Moment hierarchy for a compass-type model on the square-kagome lattice, K = (1, 1, 1)

Spins 1/2 with Pauli matrices σ = (X, Y, Z) sit on the infinite square-kagome lattice (corner-sharing triangles around squares and octagons). Its 2D cell has six sites (A1, A2, B1, B2, C1, C2), and B2(0,1) is B2 shifted by (0,1) cells. Each cell's twelve bonds form three symmetry classes:
class 1, K₁ = 1: x-bonds A1–B1, A1–B2(0,1), A2–B1, A2–B2(1,0) (making chains)
class 2, K₂ = 1: y-bonds A1–C2(0,1), A2–C1(1,0); z-bonds A1–C1, A2–C2 (making chains)
class 3, K₃ = 1: y-bonds B1–C1, B1–C2; z-bonds B2–C1, B2–C2 (making squares)
H = Σ K σᵞᵢσᵞⱼ counts each bond once. Here γ is the bond's own axis. Bound the ground-state energy per site, e.

Bounds and proved ranges are rounded outwards (lower ends down, upper ends up). Gaps and percentages come from the printed numbers.

Let k₁, k₂, k₃ be the means of ⟨σᵞσᵞ⟩ over each class. Then e = (2/3)k₁ + (2/3)k₂ + (2/3)k₃. A symmetry that permutes the bonds' axes permutes X, Y and Z with them, by a rotation that includes time reversal if the permutation is odd. Squares give a first bound. Products are symmetrized, so that anticommuting strings cancel, and a string outside H is bounded by ±1.
Call A1 site 0 and B1, B2(0,1), C2(0,1), C1 sites 1 to 4, with T₁ = X₀X₁+X₀X₂ and T₂ = Y₀Y₃+Z₀Z₄. For V = 2 + 0.7 T₁ + T₂,
  0 ≤ V² = 4 + 2.8 T₁ + 4T₂ + 0.49 T₁² + 1.4 T₁T₂ + T₂².
On average T₁ = 2k₁, T₂ = 2k₂, T₁² ≤ 4, T₁T₂ = 0 and T₂² = 2, so 5.6 k₁ + 8k₂ ≥ −7.96.
Call B1 site 0 and A1, A2, C1, C2 sites 1 to 4, with T₁ = X₀X₁+X₀X₂ and T₂ = Y₀Y₃+Y₀Y₄. For V = 2.8 + T₁ + T₂,
  0 ≤ V² = 7.84 + 5.6 T₁ + 5.6 T₂ + T₁² + 2T₁T₂ + T₂².
On average T₁ = 2k₁, T₂ = 2k₃, T₁² ≤ 4, T₁T₂ = 0 and T₂² ≤ 4, so 11.2 k₁ + 11.2 k₃ ≥ −15.84.
Call C1 site 0 and A2(−1,0), A1, B1, B2 sites 1 to 4, with T₁ = Y₀Y₁+Z₀Z₂ and T₂ = Y₀Y₃+Z₀Z₄. For V = 1.4 + T₂,
  0 ≤ V² = 1.96 + 2.8 T₂ + T₂².
On average T₂ = 2k₃ and T₂² = 2, so 5.6 k₃ ≥ −3.96.
Multiplying by 1/12, 1/56 and 1/12 and adding gives e ≥ −1.2762.

Any state bounds e from above. These repeat a unit along the given cell vectors, perhaps with commuting or disjoint gates on top, so that interval arithmetic can evaluate them on the infinite lattice.
optimized unit | repeated by | e ≤
six unentangled spins | (1,0) (0,1) | −0.9128
six spins with 12 commuting gates exp(−iθSᶻSᶻ), one a bond, in local axes | (1,0) (0,1) | −1.0080
one 12-site cluster | (1,1) (1,−1) | −1.0207
one 12-site cluster joined by two 4-site gates | (1,0) (0,2) | −1.0497

The matrix ⟨P†Q⟩ over any list of operators is positive semidefinite in every state. A ground state averaged over symmetries keeps its energy, so entries can be equated under translations and 4 point operations, and many vanish or coincide by spin symmetries and time reversal. Optimizing over the remaining entries, or moments, is a semidefinite program, whose dual certificate is verified in interval arithmetic. Lists are centred on A1, B1 and C1, with 1 included, and reach is the sum of an operator's sites' distances from the centre, in bonds. For example, with A1, B1, C2(0,1), C1 as sites 0 to 3, the matrix's real part includes
P \ Q | X₀ | X₁ | iY₀Z₃ | iZ₀Y₂
X₀ | 1 | k₁ | −k₂ | k₂
X₁ | k₁ | 1 | 0 | 0
iY₀Z₃ | −k₂ | 0 | 1 | 0
iZ₀Y₂ | k₂ | 0 | 0 | 1

rung | operators added (how many at each centre) | moments | e ≥ | relative gap to −1.0497 | uncertified k₁, k₂, k₃ | seconds
1 | X, Y, Z to reach 1 (15+15+15); H's own bond strings to reach 1 (4+4+4) | 11 | −1.2762 | 22% | −0.71, −0.50, −0.71 | <0.1
2 | X, Y, Z to reach 4 (123+123+123); H's own bond strings to reach 5 (32+30+30) | 216 | −1.1548 | 10% | −0.58, −0.58, −0.58 | <0.1
3 | other Pauli strings on bonds to reach 4 (160+144+144) | 392 | −1.1522 | 9.8% | −0.57, −0.53, −0.62 | 0.2
4 | products of spins two steps apart to reach 3 (180+189+189) | 983 | −1.1223 | 6.9% | −0.59, −0.50, −0.60 | 0.5
5 | three-spin products to reach 2 (162+162+162) | 1339 | −1.0867 | 3.5% | −0.58, −0.46, −0.59 | 1
6 | H's own bond strings to reach 9 (94+94+94); other Pauli strings on bonds to reach 7 (448+464+464); products of spins two steps apart to reach 5 (432+414+414); three-spin products to reach 5 (810+783+783) | 6958 | −1.0742 | 2.3% | −0.60, −0.44, −0.58 | 59
Three-spin products live on connected triples.

Starting from rung 5's −1.0867, each group of operators is either dropped or extended by one shell, and the extensions' gains were used to choose rung 6:
operators | e ≥ if dropped | next reach (how many) | moments | e ≥ if extended
X, Y, Z | −1.0881 | 5 (183+177+177) | 1569 | −1.0866
H's own bond strings | −1.0888 | 6 (36+38+38) | 1423 | −1.0860
other Pauli strings on bonds | −1.0892 | 5 (256+240+240) | 1652 | −1.0860
products of spins two steps apart | −1.0916 | 4 (324+306+306) | 1835 | −1.0846
three-spin products | −1.1223 | 3 (378+378+378) | 1440 | −1.0816
Dropping three-spin products costs most, 0.0356 or 96% of that rung's gap. Of the extensions that were run, that of three-spin products gains most, 0.0051 or 14% of that rung's gap.

Rung 6 raises the −1.2762 worked out above to −1.0742, with a separate certificate that isn't printed. So −1.0742 ≤ e ≤ −1.0497, which is 0.1369 to 0.1614 below the unentangled state's −0.9128. Diagonalizing 12 sites with periods (1,1) (1,−1) gives an uncertified −1.0587. Minimizing and maximizing a mean under rung 5 and e ≤ −1.0497 bounds it too.
symmetry-averaged mean | rung 6, uncertified | best trial state | proved range
k₁ | −0.597 | −0.651 | −0.774 to −0.372
k₂ | −0.438 | −0.367 | −0.576 to −0.273
k₃ | −0.577 | −0.556 | −0.678 to −0.435

At other values of K₂, rung 5 and a state with commuting gates, its repeating unit and angles chosen afresh for each row, give these bounds, beside the rung's uncertified means:
K₂ | e ≥ | e ≤ | relative gap | k₁ | k₂ | k₃
0.25 | −0.9226 | −0.8756 | 5.4% | −0.77 | −0.14 | −0.58
0.5 | −0.9588 | −0.9036 | 6.1% | −0.72 | −0.29 | −0.58
0.75 | −1.0158 | −0.9484 | 7.1% | −0.65 | −0.39 | −0.58
1.25 | −1.1665 | −1.0769 | 8.3% | −0.53 | −0.50 | −0.59
1.5 | −1.2522 | −1.1528 | 8.6% | −0.49 | −0.53 | −0.60
2 | −1.4345 | −1.3188 | 8.8% | −0.43 | −0.56 | −0.59